Free energy of a mixed-spin Heisenberg cluster of six sites

Quantum spins a of size 2 and b, c, d, e, f of size 1/2 have H = ΣJ S·S′ = a·b + a·c + a·d + a·e + a·f + c·d + e·f. With ħ and Boltzmann's constant 1, bound F = −T ln Z at T = 2.

Bounds are rounded outwards (lower ones down, upper ones up), and the gaps between them come from the printed numbers.

There are 5 × 2⁵ = 160 states. With X = S(S + 1) = 6 and 3/4, the means mₙ of Hⁿ over them are m₁ = 0, m₂ = ΣJ²XX′/3 = (5×(3/4)×6 + 2×(3/4)²)/3 = 63/8 and, with two triangles, acd and aef, m₃ = (2/3)ΣΠ(JX) − ΣJ³XX′/6 = (2/3)(2×27/8) − (189/8)/6 = 9/16. Exact integer traces give the next ones as 1203/8, 255/32, 499251/128, −168693/256.

Adding angular momenta, a·b ≥ −3/2, (a·c + a·d + c·d) ≥ −11/4 and (a·e + a·f + e·f) ≥ −11/4, so H ≥ −7. Parallel spins give the ceiling 11/2.

Z/160 is the mean over the spectrum of φ(x) = exp(−(1/2)x), whose derivatives alternate in sign. A Gauss, Radau or Lobatto rule replaces the spectrum by a few weighted nodes with the same first K moments. It fixes none, one or both of those two ends as nodes, and the others are the roots of an orthogonal polynomial. By Hermite's remainder it overestimates Z if it has a node at −7, and otherwise underestimates it.
K = 2: Radau gives (9/65) φ(−7) + (56/65) φ(9/8) ≈ 4.585 + 0.491, so F ≥ −13.400.
   Radau gives (242/305) φ(−63/44) + (63/305) φ(11/2) ≈ 1.6234 + 0.0132, so F ≤ −11.135.
K = 3: Lobatto gives 0.06856 φ(−7) + 0.7864 φ(−99/245) + 0.1450 φ(11/2) ≈ 2.270 + 0.962 + 0.009, so F ≥ −12.503.
   Gauss, from the roots of 56x² − 4x − 441, gives 0.5064 φ((1 − 5√247)/28) + 0.4936 φ((1 + 5√247)/28) ≈ 2.024 + 0.119, so F ≤ −11.674.
K = 4: Radau, from the roots of 27972x² − 54754x − 160929, gives 0.03726 φ(−7) + 0.6129 φ(−1.612) + 0.3498 φ(3.569) ≈ 1.234 + 1.372 + 0.059, so F ≥ −12.111.
   Radau, from the roots of 14772x² + 40396x − 56979, gives 0.30497 φ(−3.760) + 0.59806 φ(1.026) + 0.096970 φ(11/2) ≈ 1.999 + 0.358 + 0.006, so F ≤ −11.870.
K = 5: Lobatto, from the roots of 1536308x² + 1572884x − 6987963, gives 0.02075 φ(−7) + 0.4132 φ(−2.705) + 0.4846 φ(1.681) + 0.08148 φ(11/2) ≈ 0.687 + 1.598 + 0.209 + 0.005, so F ≥ −11.983.
   Gauss, from the roots of x³ + 0.0815452x² − 19.1011x − 1.20467, gives 0.201408 φ(−4.37986) + 0.5878 φ(−0.06306) + 0.2108 φ(4.361) ≈ 1.799 + 0.607 + 0.024, so F ≤ −11.926.
K = 6: Radau, from the roots of x³ − 2.2648x² − 14.508x + 12.294, gives 0.014637 φ(−7) + 0.31331 φ(−3.287) + 0.52013 φ(0.7846) + 0.15192 φ(4.767) ≈ 0.485 + 1.621 + 0.351 + 0.014, so F ≥ −11.960.
   Radau, from the roots of x³ + 4.1702x² − 7.9200x − 16.976, gives 0.1104 φ(−5.072) + 0.4622 φ(−1.433) + 0.3566 φ(2.335) + 0.07081 φ(11/2) ≈ 1.394 + 0.946 + 0.111 + 0.005, so F ≤ −11.947.

Twenty traces took <0.01 s. Gaps are relative to −T ln 160 − F, which is 1.80 at the last row's midpoint.
K | F ≥ | F ≤ | gap
6 | −11.960 | −11.947 | 0.72%
7 | −11.9523 | −11.9500 | 0.13%
8 | −11.95153 | −11.95116 | 0.021%
9 | −11.951300 | −11.951252 | 0.0027%
10 | −11.9512847 | −11.9512785 | 0.00034%
11 | −11.95128059 | −11.95127994 | 3.6×10⁻⁵%
For the lower bound at K = 6, the bond-by-bond floor −9 gives −11.971, and the floor −6.51 from a certified diagonalization gives −11.958.

The susceptibility has χT = tr M²e^(−H/T)/Z, with M = ΣSᶻ. The same rules bound that trace, on the spectrum weighted by M², and it is divided by the opposite bound on Z. The mean of M² over all states is ΣX/3 = 13/4, that of M²H is (2/9)ΣJXX′ = 21/4, and higher powers of H give 959/32, 6693/64, 19937/32, 346197/128. With K = 12:
T | F ≥ | F ≤ | χT ≥ | χT ≤
8 | −41.090 | −41.089 | 2.633 | 2.634
4 | −21.259 | −21.258 | 2.114 | 2.115
2 | −11.952 | −11.951 | 1.375 | 1.376
1 | −8.133 | −8.132 | 0.693 | 0.694
1/2 | −6.96 | −6.94 | 0.33 | 0.36